From DG towards DQG, one inequality at a time: thionylimide (HNSO) with S–O at 1.8 Å, (6e, 6o)

The model geometry is planar Cs, with these bond lengths in Å: N–S 1.52; S–O 1.47; N–H 1.03. Angles: O–S–N 120°, H–N–S 115°. Dihedral: H–N–S–O 0°. From there S–O is set to 1.8 Å, the pieces moving rigidly. H is the Coulomb Hamiltonian of 6 electrons in the 6 natural orbitals of a ¹A′ CASSCF/cc-pVDZ solution, with 13 inner orbitals (11 a′, 2 a″) kept full. This finite model is defined by its integrals in double precision, and its lower bounds say nothing about the continuum.

Orbitals (Cs labels; main atomic weights):
1 (a′): σ(N–H); N 2p 51%, H 1s 35%
2 (a′): σ(S–O); O 2p 57%, S 3p 30%
3 (a″): mixed π; O 2p 67%, N 2p 26%
4 (a″): π*(N–S, S–O); S 3p 35%, N 2p 31%, O 2p 30%
5 (a′): σ*(S–O); S 3p 42%, O 2p 36%
6 (a′): σ*(N–H); H 1s 59%, N 2p 26%

The determinant Φ with occupations |222000⟩ lies at −527.2323 hartree. E is H's lowest singlet eigenvalue, in millihartree (mEh) from there, and −E will be called the correlation energy. Starting from the DG lower bound, how much does each short violated inequality of type Q buy?

Energy bounds are rounded outwards (lower ones down, upper ones up). The gaps and percentages that follow come from the printed numbers.

⟨H⟩ is linear in the one- and two-electron density matrices (the moments), so its minimum under conditions that every state obeys is a lower bound, here certified in interval arithmetic. The minimizing moments are called the optimum. With annihilators a, occupations n = a†a and their total N, ⟨B†B⟩ ≥ 0 for any linear combination B of monomials aa (D), a†a† (Q) or a†a (G). The moments are spin-invariant, and obey the sum rules ⟨X(N − 6)⟩ = ⟨XS_z⟩ = 0 for X = 1 or a†a.

Full CI (95 ¹A′ functions) gives a state Ψ with the leading weights |222000⟩ 0.861, |220200⟩ 0.073, |211110⟩ 0.028, |202020⟩ 0.018, |022002⟩ 0.0070, |200220⟩ 0.0055 and occupations 1.981, 1.920, 1.805, 0.194, 0.080, 0.019. Ψ proves E ≤ −147.89 and is numerically exact, so a lower bound's gap to that is its own slack. DG gives E ≥ −159.71, a gap of 8.0% of the correlation energy, and DQG gives E ≥ −156.99 (6.2%, in 0.2 s). Each step below finds a few monomials that expose a violation in the last optimum, imposes the condition on all their combinations (a small block of its matrix), and minimizes again. Progress is given as a share of the way from DG to DQG. Moments are uncertified, and those of the DG optimum include the occupations 1.978, 1.906, 1.790, 0.209, 0.095, 0.021.

Step 1. The optimum violates Q on orbitals 1 [σ(N–H)], 3 [mixed π] and 4 [π*(N–S, S–O)]. Take B₁ = a†₄↑a†₄↓, B₂ = a†₃↑a†₃↓ and B₃ = a†₁↑a†₁↓.
rounded mean of | Ψ | DG
B₁†B₁ = (1−n₄↑)(1−n₄↓) = 1 − n₄↑ − n₄↓ + n₄↑n₄↓ | 0.888 | 0.888
B₂†B₂ = (1−n₃↑)(1−n₃↓) = 1 − n₃↑ − n₃↓ + n₃↑n₃↓ | 0.082 | 0.091
B₃†B₃ = (1−n₁↑)(1−n₁↓) = 1 − n₁↑ − n₁↓ + n₁↑n₁↓ | 0.008 | 0.010
B₁†B₂ = a₄↓a₄↑a†₃↑a†₃↓ = a†₃↑a†₃↓a₄↓a₄↑ | −0.264 | −0.277
B₁†B₃ = a₄↓a₄↑a†₁↑a†₁↓ = a†₁↑a†₁↓a₄↓a₄↑ | −0.006 | −0.057
B₂†B₃ = a₃↓a₃↑a†₁↑a†₁↓ = a†₁↑a†₁↓a₃↓a₃↑ | 0.002 | −0.001
For B = B₁ + 3B₂ + 3B₃, the last column gives ⟨B†B⟩ = 0.888 + 9×0.091 + 9×0.010 − 6×0.277 − 6×0.057 − 18×0.001 = −0.225, against 0.114 in Ψ. Then E ≥ −159.59, up by 0.12, and 4.4% of the way.

Step 2. The optimum violates Q on orbitals 2 [σ(S–O)], 3 [mixed π] and 4 [π*(N–S, S–O)]. Take B₁ = a†₄↑a†₄↓, B₂ = a†₃↑a†₃↓ and B₃ = a†₂↑a†₂↓.
rounded mean of | Ψ | after step 1
B₁†B₁ = (1−n₄↑)(1−n₄↓) = 1 − n₄↑ − n₄↓ + n₄↑n₄↓ | 0.888 | 0.887
B₂†B₂ = (1−n₃↑)(1−n₃↓) = 1 − n₃↑ − n₃↓ + n₃↑n₃↓ | 0.082 | 0.091
B₃†B₃ = (1−n₂↑)(1−n₂↓) = 1 − n₂↑ − n₂↓ + n₂↑n₂↓ | 0.024 | 0.025
B₁†B₂ = a₄↓a₄↑a†₃↑a†₃↓ = a†₃↑a†₃↓a₄↓a₄↑ | −0.264 | −0.276
B₁†B₃ = a₄↓a₄↑a†₂↑a†₂↓ = a†₂↑a†₂↓a₄↓a₄↑ | −0.015 | −0.039
B₂†B₃ = a₃↓a₃↑a†₂↑a†₂↓ = a†₂↑a†₂↓a₃↓a₃↑ | 0.007 | −0.012
For B = B₁ + 3B₂ + 2B₃, the last column gives ⟨B†B⟩ = 0.887 + 9×0.091 + 4×0.025 − 6×0.276 − 4×0.039 − 12×0.012 = −0.150, against 0.162 in Ψ. Then E ≥ −159.39, up by 0.20, and 12% of the way.

Step 3. The optimum violates Q on orbitals 1 [σ(N–H)], 3 [mixed π] and 4 [π*(N–S, S–O)]. Take B₁ = a†₃↑a†₄↓ and B₂ = a†₁↑a†₁↓.
rounded mean of | Ψ | after step 2
B₁†B₁ = (1−n₃↑)(1−n₄↓) = 1 − n₃↑ − n₄↓ + n₃↑n₄↓ | 0.014 | 0.010
B₂†B₂ = (1−n₁↑)(1−n₁↓) = 1 − n₁↑ − n₁↓ + n₁↑n₁↓ | 0.008 | 0.010
B₁†B₂ = a₄↓a₃↑a†₁↑a†₁↓ = a†₁↑a†₁↓a₄↓a₃↑ | 0.000 | −0.016
In the last column the cross term's size exceeds the Cauchy–Schwarz limit √(0.010×0.010) = 0.010. For B = B₁ + B₂, ⟨B†B⟩ = 0.010 + 0.010 − 2×0.016 = −0.012, against 0.022 in Ψ. Then E ≥ −159.33, up by 0.06, and 14% of the way.

Step 4. The optimum violates Q on orbitals 1 [σ(N–H)], 2 [σ(S–O)] and 5 [σ*(S–O)]. Take B₁ = a†₅↑a†₅↓, B₂ = a†₂↑a†₂↓ and B₃ = a†₁↑a†₁↓.
rounded mean of | Ψ | after step 3
B₁†B₁ = (1−n₅↑)(1−n₅↓) = 1 − n₅↑ − n₅↓ + n₅↑n₅↓ | 0.945 | 0.939
B₂†B₂ = (1−n₂↑)(1−n₂↓) = 1 − n₂↑ − n₂↓ + n₂↑n₂↓ | 0.024 | 0.026
B₃†B₃ = (1−n₁↑)(1−n₁↓) = 1 − n₁↑ − n₁↓ + n₁↑n₁↓ | 0.008 | 0.010
B₁†B₂ = a₅↓a₅↑a†₂↑a†₂↓ = a†₂↑a†₂↓a₅↓a₅↑ | −0.146 | −0.163
B₁†B₃ = a₅↓a₅↑a†₁↑a†₁↓ = a†₁↑a†₁↓a₅↓a₅↑ | −0.004 | −0.043
B₂†B₃ = a₂↓a₂↑a†₁↑a†₁↓ = a†₁↑a†₁↓a₂↓a₂↑ | 0.001 | −0.003
For B = B₁ + 4B₂ + 3B₃, the last column gives ⟨B†B⟩ = 0.939 + 16×0.026 + 9×0.010 − 8×0.163 − 6×0.043 − 24×0.003 = −0.189, against 0.233 in Ψ. Then E ≥ −159.18, up by 0.15, and 19% of the way.

Step 5. The optimum violates Q on orbitals 1 [σ(N–H)], 2 [σ(S–O)], 3 [mixed π], 4 [π*(N–S, S–O)] and 5 [σ*(S–O)]. Take B₁ = a†₂↑a†₅↓, B₂ = a†₁↑a†₁↓ and B₃ = a†₃↑a†₄↓.
rounded mean of | Ψ | after step 4
B₁†B₁ = (1−n₂↑)(1−n₅↓) = 1 − n₂↑ − n₅↓ + n₂↑n₅↓ | 0.0143 | 0.0164
B₂†B₂ = (1−n₁↑)(1−n₁↓) = 1 − n₁↑ − n₁↓ + n₁↑n₁↓ | 0.0082 | 0.0102
B₃†B₃ = (1−n₃↑)(1−n₄↓) = 1 − n₃↑ − n₄↓ + n₃↑n₄↓ | 0.0137 | 0.0101
B₁†B₂ = a₅↓a₂↑a†₁↑a†₁↓ = a†₁↑a†₁↓a₅↓a₂↑ | 0.0001 | 0.0118
B₁†B₃ = a₅↓a₂↑a†₃↑a†₄↓ = a†₃↑a†₄↓a₅↓a₂↑ | 0.0035 | 0.0041
B₂†B₃ = a₁↓a₁↑a†₃↑a†₄↓ = a†₃↑a†₄↓a₁↓a₁↑ | −0.0001 | −0.0102
For B = B₁ − B₂ − B₃, the last column gives ⟨B†B⟩ = 0.0164 + 0.0102 + 0.0101 − 2×0.0118 − 2×0.0041 − 2×0.0102 = −0.0155, against 0.0288 in Ψ. Then E ≥ −159.01, up by 0.17, and 26% of the way.

Step 6. The optimum violates Q on orbitals 1 [σ(N–H)], 2 [σ(S–O)], 5 [σ*(S–O)] and 6 [σ*(N–H)]. Take B₁ = a†₅↑a†₅↓, B₂ = a†₂↑a†₂↓ and B₃ = a†₁↑a†₆↓.
rounded mean of | Ψ | after step 5
B₁†B₁ = (1−n₅↑)(1−n₅↓) = 1 − n₅↑ − n₅↓ + n₅↑n₅↓ | 0.9446 | 0.9384
B₂†B₂ = (1−n₂↑)(1−n₂↓) = 1 − n₂↑ − n₂↓ + n₂↑n₂↓ | 0.0242 | 0.0285
B₃†B₃ = (1−n₁↑)(1−n₆↓) = 1 − n₁↑ − n₆↓ + n₁↑n₆↓ | 0.0008 | 0.0005
B₁†B₂ = a₅↓a₅↑a†₂↑a†₂↓ = a†₂↑a†₂↓a₅↓a₅↑ | −0.1464 | −0.1614
B₁†B₃ = a₅↓a₅↑a†₁↑a†₆↓ = a†₁↑a†₆↓a₅↓a₅↑ | 0.0000 | 0.0003
B₂†B₃ = a₂↓a₂↑a†₁↑a†₆↓ = a†₁↑a†₆↓a₂↓a₂↑ | 0.0000 | −0.0035
For B = B₁ + 5B₂ + 5B₃, the last column gives ⟨B†B⟩ = 0.9384 + 25×0.0285 + 25×0.0005 − 10×0.1614 + 10×0.0003 − 50×0.0035 = −0.1226, against 0.1056 in Ψ. Then E ≥ −158.99, up by 0.02, and 26% of the way.

Step 7. The optimum violates Q on orbitals 1 [σ(N–H)], 3 [mixed π], 4 [π*(N–S, S–O)] and 6 [σ*(N–H)]. Take B₁ = a†₆↑a†₆↓, B₂ = a†₃↑a†₄↓ and B₃ = a†₁↑a†₁↓.
rounded mean of | Ψ | after step 6
B₁†B₁ = (1−n₆↑)(1−n₆↓) = 1 − n₆↑ − n₆↓ + n₆↑n₆↓ | 0.9897 | 0.9888
B₂†B₂ = (1−n₃↑)(1−n₄↓) = 1 − n₃↑ − n₄↓ + n₃↑n₄↓ | 0.0137 | 0.0102
B₃†B₃ = (1−n₁↑)(1−n₁↓) = 1 − n₁↑ − n₁↓ + n₁↑n₁↓ | 0.0082 | 0.0102
B₁†B₂ = a₆↓a₆↑a†₃↑a†₄↓ = a†₃↑a†₄↓a₆↓a₆↑ | 0.0000 | 0.0008
B₁†B₃ = a₆↓a₆↑a†₁↑a†₁↓ = a†₁↑a†₁↓a₆↓a₆↑ | −0.0896 | −0.0948
B₂†B₃ = a₄↓a₃↑a†₁↑a†₁↓ = a†₁↑a†₁↓a₄↓a₃↑ | −0.0001 | −0.0068
For B = B₁ + 4B₂ + 8B₃, the last column gives ⟨B†B⟩ = 0.9888 + 16×0.0102 + 64×0.0102 + 8×0.0008 − 16×0.0948 − 64×0.0068 = −0.1408, against 0.2937 in Ψ. Then E ≥ −158.94, up by 0.05, and 28% of the way.

Step 8. The optimum violates Q on orbitals 1 [σ(N–H)], 2 [σ(S–O)], 5 [σ*(S–O)] and 6 [σ*(N–H)]. Take B₁ = a†₆↑a†₆↓, B₂ = a†₂↑a†₅↓ and B₃ = a†₁↑a†₁↓.
rounded mean of | Ψ | after step 7
B₁†B₁ = (1−n₆↑)(1−n₆↓) = 1 − n₆↑ − n₆↓ + n₆↑n₆↓ | 0.9897 | 0.9888
B₂†B₂ = (1−n₂↑)(1−n₅↓) = 1 − n₂↑ − n₅↓ + n₂↑n₅↓ | 0.0143 | 0.0162
B₃†B₃ = (1−n₁↑)(1−n₁↓) = 1 − n₁↑ − n₁↓ + n₁↑n₁↓ | 0.0082 | 0.0104
B₁†B₂ = a₆↓a₆↑a†₂↑a†₅↓ = a†₂↑a†₅↓a₆↓a₆↑ | 0.0001 | 0.0000
B₁†B₃ = a₆↓a₆↑a†₁↑a†₁↓ = a†₁↑a†₁↓a₆↓a₆↑ | −0.0896 | −0.0944
B₂†B₃ = a₅↓a₂↑a†₁↑a†₁↓ = a†₁↑a†₁↓a₅↓a₂↑ | 0.0001 | 0.0098
For B = B₁ − 4B₂ + 8B₃, the last column gives ⟨B†B⟩ = 0.9888 + 16×0.0162 + 64×0.0104 − 8×0.0000 − 16×0.0944 − 64×0.0098 = −0.2240, against 0.3025 in Ψ. Then E ≥ −158.83, up by 0.11, and 32% of the way.

Step 9. The optimum violates Q on orbitals 2 [σ(S–O)], 3 [mixed π] and 5 [σ*(S–O)]. Take B₁ = a†₅↑a†₅↓, B₂ = a†₃↑a†₃↓ and B₃ = a†₂↑a†₂↓.
rounded mean of | Ψ | after step 8
B₁†B₁ = (1−n₅↑)(1−n₅↓) = 1 − n₅↑ − n₅↓ + n₅↑n₅↓ | 0.9446 | 0.9386
B₂†B₂ = (1−n₃↑)(1−n₃↓) = 1 − n₃↑ − n₃↓ + n₃↑n₃↓ | 0.0823 | 0.0924
B₃†B₃ = (1−n₂↑)(1−n₂↓) = 1 − n₂↑ − n₂↓ + n₂↑n₂↓ | 0.0242 | 0.0285
B₁†B₂ = a₅↓a₅↑a†₃↑a†₃↓ = a†₃↑a†₃↓a₅↓a₅↑ | −0.0213 | −0.0410
B₁†B₃ = a₅↓a₅↑a†₂↑a†₂↓ = a†₂↑a†₂↓a₅↓a₅↑ | −0.1464 | −0.1617
B₂†B₃ = a₃↓a₃↑a†₂↑a†₂↓ = a†₂↑a†₂↓a₃↓a₃↑ | 0.0069 | −0.0078
For B = B₁ + B₂ + 5B₃, the last column gives ⟨B†B⟩ = 0.9386 + 0.0924 + 25×0.0285 − 2×0.0410 − 10×0.1617 − 10×0.0078 = −0.0335, against 0.1943 in Ψ. Then E ≥ −158.80, up by 0.03, and 33% of the way.

Step 10. The optimum violates Q on orbitals 1 [σ(N–H)], 4 [π*(N–S, S–O)] and 6 [σ*(N–H)]. Take B₁ = a†₆↑a†₆↓, B₂ = a†₄↑a†₄↓ and B₃ = a†₁↑a†₁↓.
rounded mean of | Ψ | after step 9
B₁†B₁ = (1−n₆↑)(1−n₆↓) = 1 − n₆↑ − n₆↓ + n₆↑n₆↓ | 0.9897 | 0.9888
B₂†B₂ = (1−n₄↑)(1−n₄↓) = 1 − n₄↑ − n₄↓ + n₄↑n₄↓ | 0.8880 | 0.8865
B₃†B₃ = (1−n₁↑)(1−n₁↓) = 1 − n₁↑ − n₁↓ + n₁↑n₁↓ | 0.0082 | 0.0103
B₁†B₂ = a₆↓a₆↑a†₄↑a†₄↓ = a†₄↑a†₄↓a₆↓a₆↑ | 0.0010 | 0.0083
B₁†B₃ = a₆↓a₆↑a†₁↑a†₁↓ = a†₁↑a†₁↓a₆↓a₆↑ | −0.0896 | −0.0935
B₂†B₃ = a₄↓a₄↑a†₁↑a†₁↓ = a†₁↑a†₁↓a₄↓a₄↑ | −0.0056 | −0.0456
For B = 2B₁ + B₂ + 18B₃, the last column gives ⟨B†B⟩ = 4×0.9888 + 0.8865 + 324×0.0103 + 4×0.0083 − 72×0.0935 − 36×0.0456 = −0.1615, against 0.8548 in Ψ. Then E ≥ −158.78, up by 0.02, and 34% of the way.

Some later steps, taken in the same way:
step | type | the block's lowest eigenvalue | E ≥ | of the way | gap over −E
13 | Q | −0.000022 | −158.77 | 35% | 7.4%

At step 10, withdrawing the block of step 1, 2, 3, 4, 5, 6, 7, 8, 9 or 10 would cost 0.18, 0.03, under 0.01, 0.11, under 0.01, under 0.01, 0.11, 0.09, 0.03 or 0.02 mEh. After step 13 the search finds nothing more to add. After step 13, the whole matrix still has an eigenvalue of −0.025 in Q.